Boundary terms in a cluster bound for the pair-hopping model on a chain with triangles, four-rings and three sites per cell at n = 2/9

Spin-½ electrons move on an infinite one-dimensional lattice with sites A, B and C in each cell. Each cell's bonds, with the far end's cell offset in brackets, are of three types:
  α: A–B
  β: A–C, B–C
  γ: A–A(1), B–B(1)
Coordination numbers are 4 for A and B, and 2 for C.

  H = Σ_bonds [−t T_ij − W P_ij] + Σ_sites U d_i,

with T_ij = Σ_σ (c†_iσ c_jσ + h.c.), n_i = n_i↑ + n_i↓, d_i = n_i↑ n_i↓ and P_ij = c†_i↑ c†_i↓ c_j↓ c_j↑ + h.c. Here t = 1, W = 1 and U = −2. There are n = 2/9 electrons per site, or 2/3 per cell, and e is the ground-state energy per site.

Take the cluster A0 B0 C0 A1 B1, with sites numbered 1 to 5 in that order. Sites are named by position, so B1 is site B of cell 1. Which equalities between the means of equivalent operators raise its lower bound on e most, starting from equal weights?

Bounds are rounded outwards (lower ones down, upper ones up), and a tiny safety margin can shift even round values. Gaps and percentages come from the printed numbers.

Averaging a ground state over the lattice's symmetries keeps its energy and gives equivalent terms equal means. The equivalent sites are A ~ B. So if a cluster operator h has the same total coefficient, for each type of term, as one cell of H − μ Σ n_i, then 3e − (2/3)μ = ⟨h⟩, which is at least the lowest level λ of h over all sectors of particle number and Sᶻ. Each bound has its own best μ, and a cluster's means refer to a mixture of the lowest states of h with the right density. The cluster has the bonds α 12 45, β 13 23, γ 14 25. Equal weights give
  h = −0.5(T_12 + T_45) − (T_13 + T_14 + T_23 + T_25) − (d_1 + d_2 + d_4 + d_5) − 2 d_3 − 0.5(P_12 + P_45) − (P_13 + P_14 + P_23 + P_25) − μ[0.5(n_1 + n_2 + n_4 + n_5) + n_3],
and e ≥ −1.0390 at μ ≈ −4.68. The largest sector has 100 states. Some of the means that should agree are (uncertified)
  d_1 0.112, d_4 0.054;
  T_12 0.597, T_45 0.304;
  P_12 0.225, P_45 0.107;
  n_1 0.366, n_4 0.197.

Upper bounds come from trial states. Uncorrelated sites, filled at random so as to minimize just the on-site terms, have energy −2/9. A BCS state (on-site pair amplitudes up to 0.24) gives e ≤ −0.8567. Matrix-product states of bond dimension 16, 40 and 100 give e ≤ −0.8929, −0.8960 and −0.8964. A gap is the distance from a lower bound to −0.8964, relative to the energy −2/9 + 0.8964 ≈ 0.6742 gained over the uncorrelated sites.

If operators F and G are equivalent in the lattice, a multiple of F − G may be added to h, and the best one forces ⟨F⟩ = ⟨G⟩. Below, operators are averaged over the permutations generated by (1 2)(4 5). We write X_ij = Σ_σ (c†_iσ c_jσ + h.c.) n_i,−σ and Y_ij = Σ_σ (c†_iσ c_jσ + h.c.)(n_i,−σ − n_j,−σ)². For the five types of operator whose means disagree most, among simple ones on up to three orbitals, imposing just the most violated relation gives
  T_12 − T_45, with mean 0.293: e ≥ −1.0245;
  Y_12 − Y_45, with mean 0.259: e ≥ −1.0267;
  n_1 − n_4, with mean 0.169: e ≥ −1.0212;
  X_12 − X_45, with mean 0.129: e ≥ −1.0267;
  P_12 − P_45, with mean 0.118: e ≥ −1.0259.
Each step below makes such trials and keeps the best, reoptimizing all coefficients. An arrow is a translation, and ~ another symmetry.
step | F | G | their sites | ⟨F⟩, ⟨G⟩ before | both after | lower bound | its rise as a share of the starting gap
1 | n_1 | n_4 | A0 → A1 | 0.366, 0.197 | 0.293 | −1.0212 | 12%
2 | P_45 | P_12 | A1 B1 → A0 B0 | 0.178, 0.167 | 0.171 | −1.0203 | 0.6%
3 | Y_45 | Y_12 | A1 B1 → A0 B0 | 0.325, 0.288 | 0.300 | −1.0174 | 2.0%
4 | T_12 | T_45 | A0 B0 → A1 B1 | 0.469, 0.459 | 0.469 | −1.0165 | 0.6%

At step 2 the largest mismatch, 0.017 between T_12 and T_45, would have gained 0.0002, against 0.0009 for the one kept. Step 3 brings in operators that h did not contain. Rounded to three decimals, the final certificate, at μ = −4.574, adds to h
  2.019(n_1 − n_4) + 1.258(P_45 − P_12) + 0.726(Y_45 − Y_12) + 0.417(T_12 − T_45).
With 0, 1, 2, … electrons the lowest levels are about 0.000, 0.0003, 0.0002, 0.51, 0.86, 3.26, 4.06, 9.00, 11.34, 17.52, 21.44. The proved minimum gives e ≥ [−0.0001 − 4.574 × 2/3]/3 ≥ −1.0165.

Optimizing the weights of H's terms imposes 4 relations and gives −1.0169. Whole families, with S_i the spin at i, S_ij = ½ c†_i σ c_j + h.c. (σ being the Pauli matrices) and R_kij = c†_k↑ c†_k↓ (c_i↓ c_j↑ + c_j↓ c_i↑) + h.c., add to that:
family | more relations | lower bound | share of that gap closed
+ n_i n_j | 1 | −1.0165 | 0.3%
+ S_i·S_j | 1 | −1.0165 | 0.3%
+ X_ij | 3 | −1.0165 | 0.3%
+ Y_ij | 1 | −1.0165 | 0.3%
+ n_k T_ij | 3 | −1.0165 | 0.3%
+ S_k·S_ij | 3 | −1.0165 | 0.3%
+ R_kij | 3 | −1.0165 | 0.3%
+ the families on up to two orbitals together | 10 | −1.0165 | 0.3%
+ the families on up to three orbitals together | 29 | −1.0165 | 0.3%
The single families' largest mismatches at the optimized weights are n_4 n_5 0.035 against n_1 n_2 0.033; S_1·S_2 −0.025 against S_4·S_5 −0.026; X_45 0.155 against X_12 0.150; Y_45 0.309 against Y_12 0.299; n_4 T_15 0.088 against n_1 T_24 0.085; S_1·S_24 −0.064 against S_4·S_15 −0.066; R_145 0.155 against R_412 0.150.
The families n_i d_j, d_i d_j, d_k T_ij, n_k n_i n_j, n_k S_i·S_j and d_k S_i·S_j, with 14 relations in all, gain next to nothing alone and have no row. The last row took <0.1 s from a warm start, and the four chosen relations reach 100% of its gain over their starting point.

The gap 0.1201 of the best bound splits among the terms of H by the difference of their uncertified means:
term | coefficient per site | mean in the bound | in the best trial state | part of the gap
d_i on A and B | −4/3 | 0.0848 | 0.0814 | 0.005
d_i on C | −2/3 | 0.0158 | 0.0243 | −0.006
T_ij on α bonds | −1/3 | 0.4693 | 0.4511 | 0.006
P_ij on α bonds | −1/3 | 0.1697 | 0.1606 | 0.003
T_ij on β bonds | −2/3 | 0.2522 | 0.2730 | −0.014
P_ij on β bonds | −2/3 | 0.0733 | 0.0883 | −0.010
T_ij on γ bonds | −2/3 | 0.5244 | 0.3533 | 0.114
P_ij on γ bonds | −2/3 | 0.1697 | 0.1372 | 0.022

Result: −1.0165 ≤ e ≤ −0.8964, a gap of 18%. The lower bound comes from step 4, as worked above. The best mean-field energy found, −0.8567, is too high by 0.0397 to 0.1598.